Bose–Hubbard model on the stacked triangular lattice at fixed chemical potential: moment bootstrap

Each site of the infinite stacked triangular lattice (triangular layers directly above one another) holds any number of bosons, n = b†b. A site has 6 in-plane bonds and 2 interlayer bonds.
H = −Σ_in-plane (b_i†b_j + h.c.) − ¼ Σ_interlayer (b_i†b_j + h.c.) + 8 Σ n_i(n_i − 1) − 21 Σ n_i.
Bound e, the lowest energy per site over all particle numbers.

Bounds and proved ranges are rounded outwards (lower ends down, upper ends up). Gaps come from the rounded bounds.

For a first lower bound, dropping (b_i − b_j)†(b_i − b_j) ≥ 0 from every bond leaves 8n(n − 1) − (55/2)n on each site. For n = 0, 1, 2, … this convex function starts 0, −55/2, −39, −69/2, −14, so e ≥ −39.

Trial states give the upper bounds −31.78 from a mean-field product with ⟨n⟩ = 2.08 and |⟨b⟩| = 1.27; −31.85 from a product of clusters of 4 sites.

The bootstrap works with the moments of a large periodic lattice's ground state, which stays a ground state when averaged over the space group, complex conjugation and the global phase. Let 1 be a neighbour of site 0 across an in-plane bond and 2 be a neighbour across an interlayer bond, and average over the choices. Then
e = −21⟨n⟩ + 8⟨b†²b²⟩ − 6⟨b₀†b₁⟩ − ½⟨b₀†b₂⟩.
Minimizing this under constraints that the ground state obeys gives a lower bound. For any operators O, the matrix ⟨O†O′⟩ is positive (positivity), and ⟨[H, O]⟩ = 0 (stationarity). As no O can lower the energy, the matrix G(O, O′) = ½⟨O†[H, O′] + O′†[H, O]⟩ is positive too (stability). For example,
G(b, b) = 21⟨n⟩ − 16⟨b†²b²⟩ + 6⟨b₀†b₁⟩ + ½⟨b₀†b₂⟩
G(b†, b†) = −21 + 11⟨n⟩ + 16⟨b†²b²⟩ − 6⟨b₀†b₁⟩ − ½⟨b₀†b₂⟩
G(n, n) = 6⟨b₀†b₁⟩ + ½⟨b₀†b₂⟩
G(b², b²) = 26⟨b†²b²⟩ − 32⟨b†³b³⟩ + 12⟨b₀†²b₀b₁⟩ + ⟨b₀†²b₀b₂⟩
G(b†b², b†b²) = 5⟨b†²b²⟩ − 27⟨b†³b³⟩ − 16⟨b†⁴b⁴⟩ + 12⟨b₀†²b₀b₁⟩ + ⟨b₀†²b₀b₂⟩ + 6⟨b₀†³b₀²b₁⟩ + ½⟨b₀†³b₀²b₂⟩
G(b†², b†²) = −52 + 88⟨n⟩ + 166⟨b†²b²⟩ + 32⟨b†³b³⟩ − 24⟨b₀†b₁⟩ − 2⟨b₀†b₂⟩ − 12⟨b₀†²b₀b₁⟩ − ⟨b₀†²b₀b₂⟩
G(b, b†b²) = 5⟨b†²b²⟩ − 16⟨b†³b³⟩ + 6⟨b₀†²b₀b₁⟩ + ½⟨b₀†²b₀b₂⟩

The first rung is positivity for the operators 1, b₀², b₀³, and b, b† and n on site 0 and its 8 neighbours. Later rungs add stationarity and stability, which grow with the moments in use, and these groups of operators with their adjoints (not counting any that the first rung has):
hops (16 operators): b_i†b_j, n_j on bonds at site 0
cubics (82 operators): b_i, n_i b_i, n_i b_j, b_i†b_j² on the hops' bonds
pairs (33 operators): b_i², b_i b_j there
quartics (49 operators): b_i†²b_i², b_i†²b_i b_j, n_i n_j there
integers: ⟨O†(n₀ − m)(n₀ − m − 1)O′⟩ is positive, for m = 0…3 and O of degree 2 or less
Each dual certificate is checked in interval arithmetic. Its residual is controlled by a priori bounds ⟨b†ᵏbᵏ⟩ ≤ 2.8, 4.7, 6.2, 6.0, … for k = 1, 2, …, which follow from G(bᵏ, bᵏ) ≥ 0.

Each row keeps the earlier constraints. Where there was a choice, the first column shows the gap that each candidate would leave, and the best was taken. Gaps to −31.85 are relative to the size of the best trial state's hopping energy, which is 10.5.
gap if added | added | moments | largest matrix | e ≥ | gap | seconds (other candidates excluded)
– | first rung | 15 | 10 | −39.39 | 72% | 0.03
– | stationarity and stability | 27 | 10 | −39.39 | 72% | 0.03
hops 13%, cubics 22%, pairs 72%, quartics 40%, integers 68% | hops | 156 | 26 | −33.23 | 13% | 0.1
cubics 9.1%, pairs 9.9%, quartics 6.9%, integers 13%* | quartics | 386 | 75 | −32.57 | 6.9% | 0.7
cubics 5.8%, pairs 6.9%, integers 6.7% | cubics | 1059 | 75 | −32.46 | 5.8% | 6
pairs 5.8%, integers 5.7% | integers | 1059 | 75 | −32.45 | 5.7% | 7
– | pairs | 1059 | 75 | −32.45 | 5.7% | 9
The last rung has 67 stationarity equations. Its gap is 11% without stability, 9.1%* without quartics, 7.3% without hops, 6.7% without cubics, 5.8% without stationarity, 5.8% without integers and still 5.7% without pairs. An asterisk means that the solver stalled short of the optimum, and the entry is the best that was certified with those constraints or some of them.

Some optimal moments of the first and last rungs follow. They are uncertified, and quantities at an optimum use their unrounded values. Extremizing a moment on the last rung, with the energy held below the best trial state's, proves a range for it. A dash marks a first-rung moment that isn't in e, or a range that wasn't calculated.
moment | first rung | last rung | proved range
⟨n⟩ | 2.22 | 2.09 | 1.94 to 2.21
⟨b†²b²⟩ | 2.70 | 2.76 | 2.28 to 3.14
⟨b₀†b₁⟩ | 2.22 | 1.66 | 1.40 to 1.77
⟨b₀†b₂⟩ | 2.219 | 1.603 | –
⟨n₀n₁⟩ | – | 4.279 | –
⟨b†³b³⟩ | – | 1.883 | –
At the last optimum, G(b, b†b²)² ≤ G(b, b) G(b†b², b†b²) reads 1.92² ≤ 10.3 × 5.61. The bounds leave open whether the density is exactly 2. In all, −32.45 ≤ e ≤ −31.85. Fitted to the last rung's moments, the operator A ≈ b₀ + 1.63n₀b₀ − 0.41 Σ_in-plane b_j + 0.11 Σ_interlayer b_j + 0.12n₀ Σ_in-plane b_j − 0.011n₀ Σ_interlayer b_j − 0.21 Σ_in-plane n_j b_j − 0.24 Σ_interlayer n_j b_j has ⟨A†A⟩ = 0.012 before rounding, against 2.1 for its first term alone, so its square is a nearly tight constraint.

With stationarity, stability, hops, quartics and cubics added, at other chemical potentials:
coefficient of Σ n | e ≥ | trial state's e | ⟨n⟩
−13 | −17.83 | −17.29 | 1.40 to 1.71
−17 | −24.63 | −24.05 | 1.67 to 1.97
−25 | −41.31 | −40.68 | 2.19 to 2.47
−29 | −51.19 | −50.53 | 2.45 to 2.72